Closed-form bounds for a C₁₂H₁₂ hydrocarbon with one octagon in the Hubbard model

The molecule is C₁₂H₁₂, with the SMILES C=C1C=CC(=C)C(=C)C(=C)C=C1. Its 12 carbons, numbered in that order, have one π orbital each, and the 12 bonds are 1–2–3–4–5–6, 7–8, 9–10, 11–12, 2–12, 5–7, 7–9 and 9–11. The Hamiltonian is H = −t Σ hᵢⱼ + U Σ nᵢ↑nᵢ↓, where hᵢⱼ = Σσ (c†ᵢσ cⱼσ + h.c.) hops along a bond. Here t = 1 and U = 3, so energies are in units of t.

We bracket E₀, the lowest energy of this finite lattice model with 12 π electrons, from the bond graph and its spectrum. Working figures are rounded, while bounds come from interval arithmetic.

Bounds are rounded outwards (lower ones down, upper ones up), and working figures to the nearest. Gaps and percentages come from the printed bounds.

The graph is bipartite, with the six atoms 1, 3, 5, 8, 9 and 12 on one sublattice and six on the other, so by Lieb's theorem the ground state has spin 0. Its adjacency matrix A has no zero eigenvalues, and the eigenvalues are ±x, where y = x² solves y⁶ − 12y⁵ + 50y⁴ − 86y³ + 56y² − 14y + 1 = 0. So x = 2.2595, 1.8069, 1.6180, 0.7161, 0.6180 and 0.3420. Dropping the repulsion gives E₀ ≥ −2Σx ≥ −14.722.

At half filling the repulsion equals 1.5Σ(nᵢ − 1)². Give each atom all of its repulsion and half of each hop. Its d neighbours act as one orbital with hopping √d/2, so that star's lowest energy is 0.75 − √(0.5625 + d). With four of degree 1, four of degree 2 and four of degree 3, E₀ ≥ −4×0.5000 − 4×0.8508 − 4×1.1375 = −9.9532.

Langer and Mattis's bound splits H − 9 by spin, into two copies of Tσ + 0.75Σsᵢ(nᵢσ − ½), where Tσ is one spin's hopping and sᵢ = 2nᵢ,−σ − 1 = ±1 is conserved. With s the diagonal matrix of those signs, each is at least −½tr√(A² + 0.5625 − 0.75(As + sA)). Changing sign on one sublattice reverses only the last term, so by concavity it can be dropped:
E₀ ≥ 9 − tr√(A² + 0.5625) ≈ 9 − 2(2.3807 + 1.9564 + 1.7834 + 1.0370 + 0.9718 + 0.8243) = −8.9072, and the certified bound is E₀ ≥ −8.908.

Counting closed walks avoids the eigenvalues. From tr A² = 24, Jensen's inequality gives E₀ ≥ 9 − 12√(2 + 0.5625) ≥ −10.210. The graph has 12 bonds, 16 two-bond paths, 18 three-bond paths and four three-armed stars, so tr A⁴ = 2×12 + 4×16 = 88 and tr A⁶ = 2×12 + 12×16 + 6×18 + 12×4 = 372. The Gauss rule with these moments of y = x² has nodes at the roots of 30y² − 147y + 74, 0.5696 and 4.3304, with weights 7.4359 and 4.5641. It can only overestimate √(y + 0.5625), whose fourth derivative is negative, so E₀ ≥ −9.008, which recovers 92% of the 1.302 that Jensen lost.

For upper bounds, let the two spins fill the negative levels of −A with opposite staggered potentials ±Δ. At Δ = 1, with ω = √(x² + Δ²), each eigenvalue ±x contributes −x²/ω to the hopping energy and Δ/ω to the total staggered moment.

x | eigenvalues | ω | x²/ω | Δ/ω
2.2595 | 2 | 2.471 | 2.066 | 0.405
1.8069 | 2 | 2.065 | 1.581 | 0.484
1.6180 | 2 | 1.902 | 1.376 | 0.526
0.7161 | 2 | 1.230 | 0.417 | 0.813
0.6180 | 2 | 1.176 | 0.325 | 0.850
0.3420 | 2 | 1.057 | 0.111 | 0.946

The hopping energy is −11.752, and the moment per atom is m = 0.6707. Each atom's double occupancy is (1 − mᵢ²)/4, and uneven moments only lower the total, so this spin-density wave's repulsion is at most 9(1 − m²) ≈ 4.951, and E₀ ≤ −6.801. A self-consistent unrestricted determinant reaches −6.900, with |n↑ − n↓| = 0.81 (1, 6, 10), 0.80 (8), 0.65 (3, 12), 0.64 (4, 11), 0.54 (7), 0.53 (5, 9) and 0.51 (2) on the atoms in brackets.

The free determinant Φ can also be mixed with Σ(nᵢ↑ − ½)(nᵢ↓ − ½)Φ. Φ's bond orders pᵢⱼ = (sign A)ᵢⱼ are 0.788 (1–2), 0.430 (2–3), 0.812 (3–4), 0.438 (4–5), 0.812 (5–6), 0.372 (5–7) and 0.845 (7–8) up to symmetry. Before rounding, they have Σp⁴ = 2.929 over all pairs and Σp³ = 3.665 over bonds. By Wick's theorem the new state has norm² v = (12 + 2×2.929)/16 = 1.116, and lies (14.721 + 2×3.665)/(4v) = 4.940 above Φ. This two-state mixture has about −5.721 + 2.470 − √(2.470² + 9v), and gives E₀ ≤ −7.269.

A product of singlets puts the two-electron ground state on 1–2, 3–4, 5–6, 7–8, 9–10 and 11–12 (1.5 − √6.25 = −1.0000 each). The other six bonds average to zero, so E₀ ≤ −6.000.

With the two-state mixture, −8.908 ≤ E₀ ≤ −7.269, a gap of 23% of that state's binding energy from separate atoms. Redoing the closed-form constructions at other U, with Δ retuned (to 0, the free determinant, for U ≤ 1), gives:

U | E₀ ≥ | ≤ spin-density wave | ≤ two-state mixture | ≤ product of singlets | gap to the best of these
0.5 | −13.338 | −13.221 | −13.277 | −10.593 | 0.46%
1 | −12.167 | −11.721 | −11.937 | −9.369 | 1.9%
2 | −10.314 | −8.829 | −9.501 | −7.416 | 8.6%
4 | −7.802 | −5.444 | −5.146 | −4.970 | 43%
8 | −5.065 | −2.923 | 2.944 | −2.832 | 73%
16 | −2.848 | −1.490 | 18.666 | −1.477 | 91%